Enclosing the natural occupation numbers of [OCHCHCHCHCHCHO]⁻

C₆H₆O₂⁻ is the planar all-trans zigzag O–CH–CH–CH–CH–CH–CH–O, numbered 1 to 8 in that order. Its chain bonds lie in the yz plane at ±30° to +y, with the even atoms towards +z, and all its angles are 120°. Its bonds, and their symmetric copies, are O1–C2 = 1.25, C2–C3 = 1.43, C3–C4 = 1.41, C4–C5 = 1.41 and C–H = 1.09 Å. Ĥ is the Coulomb Hamiltonian of 9 π electrons (50 more are frozen) in 8 orbitals: π₁² π₂² π₃² π₄² π₅¹ of Hartree–Fock (ROHF) in cc-pVDZ, and the 3 virtual π combinations closest to the STO-3G space. Its rounded integrals define a finite-basis problem, not the continuum one. Energies are in mEh, with totals counted from E(ROHF) = −380.407 Eh. The spin-averaged Fock levels are π₁ −364 (21% each on O1 and O8), π₂ −355 (26% each on O1 and O8), π₃ −275 (26% each on C4 and C5), π₄ −160 (29% each on C3 and C6), π₅ 77 (19% each on C3 and C6), π₆ 379 (22% each on C2 and C7), π₇ 491 (26% each on C2 and C7) and π₈ 564 (22% each on C4 and C5). Percentages are uncertified weights of orbitals on atoms and, below, of vectors in excitations i → a of the ROHF determinant (only the largest are listed).

ψ is the lowest of 1176 ²Au states (in C₂h), and n₁ ≥ … ≥ n₈ are the eigenvalues of its spin-summed one-electron density matrix. Given sharp floors L under its energy and β under the next level, bound them from the energies E and occupations of trial states φ: configuration interaction with at most a given number of unpaired electrons, the seniority. Bounds are rounded outwards. Widths are taken from the printed bounds; other table entries, intermediate steps and diagnostics use unrounded values.

As an exception, sums of occupations come from their rounded bounds. The margin (±) from Weyl's inequality is rounded up.

The second ²Au level (62% π₃ → π₅), rounded down, is β = 125. A verified Cholesky factorization of Ĥ − β plus a rank-one term proves that only ψ lies below it (this step needs the whole matrix, and is not timed below). A converged Temple bound gives L ≈ −66.3411. By Eckart, the angle between φ and ψ has sin²θ ≤ (E − L)/(β − L). Half of any orbital's occupation is a probability, sin²α, and no measurement separates two states by more than their angle, so α moves by at most θ. By min–max this holds for each n_k.

Seniority 5 lies 0.44562 above L, so θ ≤ arcsin √(0.44562/191.341) ≈ 0.04828. Its n₆ = 0.0564 has α = 0.1687, so ψ's lies between 2 sin²(0.1687 − θ) and 2 sin²(0.1687 + θ), in [0.028, 0.093]. Its n₄ = 1.9562 has α = 1.4222, so ψ's lies between 2 sin²(1.4222 − θ) and 2 sin²(1.4222 + θ), in [1.923, 1.980]. Weyl's inequality with the trace distance gives only n₆ = 0.0564 ± 0.0966, which does not even prove it positive. The last column divides by the uncertified true n₆ = 0.0573.
φ | dimension | ms to find φ | E − L | θ ≤ | true θ (uncertified) | n₄ of φ | of ψ | n₆ of φ | of ψ | width/n₆
ROHF | 1 | <0.1 | 66.3 | 0.630 | 0.30 | 2 | [1.306, 2] | 0 | [0, 0.694] | 12
seniority 1 | 140 | 2 | 52.6 | 0.552 | 0.26 | 1.9912 | [1.328, 2] | 0.0097 | [0, 0.679] | 12
seniority 3 | 700 | 160 | 23.4 | 0.358 | 0.15 | 1.9664 | [1.561, 2] | 0.0393 | [0, 0.457] | 8.0
seniority 5 | 1120 | 870 | 0.446 | 0.0483 | 0.016 | 1.9562 | [1.923, 1.980] | 0.0564 | [0.028, 0.093] | 1.1

With seniority 5's θ ≤ 0.0483:
occupation | φ's natural orbital | in φ | α | in ψ
n₁ | 72% π₁ | 1.9740 | 1.4564 | [1.947, 1.992]
n₂ | 74% π₂ | 1.9705 | 1.4491 | [1.942, 1.990]
n₃ | 71% π₃ | 1.9601 | 1.4290 | [1.928, 1.983]
n₄ | 74% π₄ | 1.9562 | 1.4222 | [1.923, 1.980]
n₅ | 99% π₅ | 1.0120 | 0.7914 | [0.915, 1.109]
n₆ | 100% π₆ | 0.0564 | 0.1687 | [0.028, 0.093]
n₇ | 100% π₇ | 0.0401 | 0.1421 | [0.017, 0.072]
n₈ | 100% π₈ | 0.0309 | 0.1246 | [0.011, 0.060]

The weak occupations, from n₆ on, add up to [0.05, 0.23], while 9 less the others gives [0.00, 0.35]. Between 0.02 and 1.98, a common rule for choosing active orbitals, lie n₅ to n₆, and 6 others remain undecided. Lowering L by 0.1 would widen n₆ to [0.026, 0.098], by 1 to [0.013, 0.128] and by 10 to [0, 0.302].

Varying C2–C3, with new orbitals, seniority 5 gives:
C2–C3 | E − L | β − L | θ ≤ | n₄ of φ | of ψ | n₆ of φ | of ψ
1.30 Å | 0.420 | 180 | 0.0484 | 1.9578 (π₄) | [1.925, 1.982] | 0.0569 (π₆) | [0.029, 0.094]
1.43 Å | 0.446 | 191 | 0.0483 | 1.9562 (π₄) | [1.923, 1.980] | 0.0564 (π₆) | [0.028, 0.093]
1.60 Å | 0.530 | 200 | 0.0516 | 1.9528 (π₂) | [1.916, 1.979] | 0.0567 (π₆) | [0.027, 0.096]
1.70 Å | 0.624 | 197 | 0.0564 | 1.9503 (π₂) | [1.909, 1.980] | 0.0573 (π₆) | [0.025, 0.101]